The ground-state spin of spins 2 on a polyhedron of 4 triangles and 4 quadrilaterals

All 8 sites have spin s = 2. H = Σ J Sᵢ·Sⱼ over 14 bonds:
J = 1 on 1–2, 1–7, 1–8, 2–3, 2–4, 3–4, 3–5, 3–8, 4–5, 4–7, 5–6, 6–7, 6–8, 7–8
Without diagonalizing, which total spin from 0 to 16 has the least energy E(S)? M is the total Sᶻ.

Bounds are rounded outwards (lower ones down, upper ones up). Differences and the percentage come from the printed bounds.

Lieb–Mattis fails on the loop 1–7–8–1, with its 3 antiferromagnetic bonds. A best collinear state turns 2, 5, 7, 8 down and frustrates 3–4, 7–8, for an energy −56 + 2×8 = −40 and |M| = 0.

S(A) sums the spins on the sites A, and a ⊗ b → c gives the sizes of two spins and of their sum. In a coupled state Sᵢ acts as gᵢS(A) (projection theorem), with g = 1 at first. Joining A to B adds the energy K times the product S(A)·S(B), where K = Σ J gᵢgⱼ over the bonds between them:
  Align S(1,4,6) to 6: g = 1/3.
  Align S(2,5,8) to 6: g = 1/3.
  S(2,5,8) with S₃, 6 ⊗ 2 → 4: product (20 − 42 − 6)/2 = −14, K = 3×1×(1/3) = 1, energy −14; g scales by (42 − 14)/20 = 7/5 and −2/5.
  S(2,3,5,8) with S₇, 4 ⊗ 2 → 6: product (42 − 20 − 6)/2 = 8, K = 1×(7/15) = 7/15, energy 56/15; g scales by (20 + 8)/42 = 2/3 and 1/3.
  S(1,4,6) with S(2,3,5,7,8), 6 ⊗ 6 → 0: product (0 − 42 − 42)/2 = −42, K = 6×1×(14/45)×(1/3) + 3×1×(1/3)×(1/3) + 1×(−4/15)×(1/3) = 13/15, energy −36.4.
So min E ≤ −14 + 56/15 − 36.4 = −140/3, with S = 0. A matrix-product state certifies E(0) ≤ −47.819. Any sector with a lower bound above that is out.

Split H − 4.75M into solvable pieces, whose minima add up to a lower bound. M′ is a piece's own M:
  0.5 S₁·S₂ − 1.5M′ is least at 2 ⊗ 2 → 2: 0.5×(−3) − 1.5×2 = −4.5; likewise S₅·S₆
  0.5 S₃·S₈ − 0.5M′ is least at 2 ⊗ 2 → 0: 0.5×(−6) − 0.5×0 = −3; likewise S₄·S₇
  0.25 S(1,7,8)² − M′ is least at spin 1: 0.25×2 − 1×1 = −0.5; likewise S(2,3,4)², S(3,4,5)² and S(6,7,8)²
  0.25 S(1,3)·S(2,8) − 0.75M′ is least at 4 ⊗ 4 → 2: 0.25×(−17) − 0.75×2 = −5.75; likewise S(1,4)·S(2,7), S(3,6)·S(5,8) and S(4,6)·S(5,7)
  0.25 S(1,6)·S(7,8) − 0.75M′ is least at 4 ⊗ 4 → 2: 0.25×(−17) − 0.75×2 = −5.75; likewise S(2,5)·S(3,4)
Bonds in several pieces get their full J: 0.5 + 2×0.25 = 1 on 1–2, 1–7, 3–8; 2×0.5 = 1 on 3–4 (and bonds equivalent by symmetry). The pieces' fields total 1.5 + 1 + 3×0.75 = 4.75 on 1, 2, 5, 6; 2×1 + 3×0.75 + 0.5 = 4.75 on 3, 4, 7, 8. Subtract the squares' s(s+1) terms, 18. The sum is −2×4.5 − 2×3 − 4×0.5 − 4×5.75 − 2×5.75 − 18 = −69.5, so at M = S, E(S) ≥ −69.5 + 4.75S. That reaches −47.819 at S ≈ 4.56, and excludes S ≥ 5.

A moment bound minimizes ⟨H⟩ requiring only ⟨O†O⟩ ≥ 0 for spin polynomials O of a given degree (at degree 3, scalars and vectors on connected sites), and that S² acts as S(S+1) in the moments used. Optimality adds two facts about a sector's lowest state: ⟨[H, Sᵢ·Sⱼ×Sₖ]⟩ = 0, and ⟨[O, [H, O]]⟩ ≥ 0 for O = Σ c Sᵢ·Sⱼ. Certified bounds on E(S) (costs are for S = 0), with a dash where one wasn't run:
S | multiplets | degree 1 (8 moments, <0.1 s) ≥ | degree 2 (84, <0.1 s) ≥ | + optimality (84, 0.1 s) ≥ | + degree 3 (460, 1 s) ≥ | trial ≤
0 | 1085 | −60.001 | −48.064 | −47.988 | −47.823 | −47.819
1 | 3080 | −59.251 | −47.313 | −47.238 | −47.060 | −47.045
2 | 4600 | −57.751 | −45.793 | – | – | –
3 | 5460 | −55.501 | −43.508 | – | – | –
4 | 5620 | −52.501 | −40.459 | – | – | –
The spins not listed are already excluded.

Degree 1 removes none; degree 2 removes S = 1 to 4. E(0) is enclosed to 0.004 (0.0084% of 47.819). So the ground state has S = 0, as the collinear state suggests. The lowest level of another spin lies between −47.06 + 47.819 = 0.759 and −47.045 + 47.823 = 0.778 higher.

Uncertified, symmetrized ⟨Sᵢ·Sⱼ⟩ at S = 0 in the last relaxation (trial state in brackets), for one bond of each symmetry class: −4.66 (−4.66) on 1–2, −4.31 (−4.31) on 1–7, 2.94 (2.94) on 3–4, −4.96 (−4.96) on 3–8.